Ground state of a quantum graph with one independent loop and four Dirichlet ends

The wires are AB, AC, AD, CF, DE, EG, GH, GJ, HI, HJ, IK, IL, CO, DO, EO, JO of length 1. On each, the Hamiltonian is −d²/dx². At an end marked O, ψ = 0. At the vertices A to L, ψ is continuous and its outgoing slopes add up to zero. Bound the lowest level λ₁.

Bounds are rounded outwards (lower ones down, upper ones up), and the tabulated energies are rounded up. Gaps come from the printed bounds.

The total length is 16, and cutting AB, CF, HI, IK or IL would isolate a part from O, so rearrangement onto an interval with one free end gives λ₁ ≥ π²/1024 ≥ 0.00963.

The torsion function w solves −w″ = 1. Its vertex values, named after the vertices, obey Σ(own − neighbour's)/ℓ = Σℓ/2, summed over a vertex's wires, of lengths ℓ:

6A − 2B − 2C − 2D = 3
−2A + 2B = 1
−2A + 6C − 2F = 3
−2A + 6D − 2E = 3
−2D + 6E − 2G = 3
−2C + 2F = 1
−2E + 6G − 2H − 2J = 3
−2G + 6H − 2I − 2J = 3
−2H + 6I − 2K − 2L = 3
−2G − 2H + 6J = 3
−2I + 2K = 1
−2I + 2L = 1

So (A, B, C, D, E, F, G, H, I, J, K, L) = (862, 971, 649, 639, 728, 758, 1218, 1563, 2108, 1036, 2217, 2217)/218.

wire | ℓ | w, with x from the first end | maximum | ∫w | ∫w²
AB | 1 | 431/109 + x − x²/2 | 4.454 at B | 4.287 | 18.40
AC | 1 | 431/109 − 52x/109 − x²/2 | 3.954 at A | 3.549 | 12.68
AD | 1 | 431/109 − 57x/109 − x²/2 | 3.954 at A | 3.526 | 12.52
CF | 1 | 649/218 + x − x²/2 | 3.477 at F | 3.310 | 10.98
DE | 1 | 639/218 + 99x/109 − x²/2 | 3.344 at x = 99/109 | 3.219 | 10.38
EG | 1 | 364/109 + 599x/218 − x²/2 | 5.587 at G | 4.547 | 21.09
GH | 1 | 609/109 + 227x/109 − x²/2 | 7.170 at H | 6.462 | 41.96
GJ | 1 | 609/109 − 73x/218 − x²/2 | 5.587 at G | 5.253 | 27.65
HI | 1 | 1563/218 + 3x − x²/2 | 9.670 at I | 8.503 | 72.82
HJ | 1 | 1563/218 − 209x/109 − x²/2 | 7.170 at H | 6.044 | 37.02
IK | 1 | 1054/109 + x − x²/2 | 10.1697 at K | 10.003 | 100.08
IL | 1 | 1054/109 + x − x²/2 | 10.1697 at L | 10.003 | 100.08
CO | 1 | 649/218 − 270x/109 − x²/2 | 2.977 at C | 1.572 | 3.21
DO | 1 | 639/218 − 265x/109 − x²/2 | 2.931 at D | 1.549 | 3.12
EO | 1 | 364/109 − 619x/218 − x²/2 | 3.339 at E | 1.753 | 4.00
JO | 1 | 518/109 − 927x/218 − x²/2 | 4.752 at J | 2.459 | 7.93

For a positive function, the least value of −w″/w is a lower bound (Barta), so λ₁ ≥ 1/max w ≥ 0.09833. As a trial state, w gives λ₁ ≤ ∫w/∫w² ≈ 76.04/483.9, at most 0.1572.

Grounding one more vertex (ψ = 0 there) gives a lowest level of at most λ₂. The new torsion function peaks at 9.847 for A, 9.998 for B, 10.02 for C, 363/38 for D, 17/2 for E, 10.10 for F, 57/10 for G, 3.988 for H, 4.121 for I, 116/19 for J, 4.216 for K and 4.216 for L. With H grounded it has A = 143/41, B = 327/82, C = 225/82, D = 183/82, E = 70/41, F = 133/41, G = 57/41, I = 5/2, J = 79/82, K = 3, L = 3 and peaks at B, so Barta gives λ₂ ≥ 0.250.

With more digits, the energy of w is 76.0398/483.948 ≈ 0.157124, and its variance is 16/483.948 − 0.157124² ≈ 0.0083735. Temple's bound is 0.157124 − 0.0083735/(0.25 − 0.157124), so λ₁ ≥ 0.0669, no better than Barta's 0.09833. Each further step solves −v″ = w and replaces w by v. The table gives its energy and variance, and Temple's bound both with λ₂ ≥ 0.25 and with λ₂ ≥ 0.352, which an exact count of levels proves.

step | upper | variance | lower, with 0.25 | with 0.352 | smaller gap/upper | time so far
1 | 0.15713 | 0.008374 | 0.0669 | 0.1141 | 27% | <1 ms
2 | 0.1383 | 0.000712 | 0.1319 | 0.1349 | 2.5% | 3 ms
3 | 0.135568 | 0.0001014 | 0.13468 | 0.13509 | 0.35% | 6 ms
4 | 0.1351726 | 1.48×10⁻⁵ | 0.135043 | 0.135104 | 0.051% | 9 ms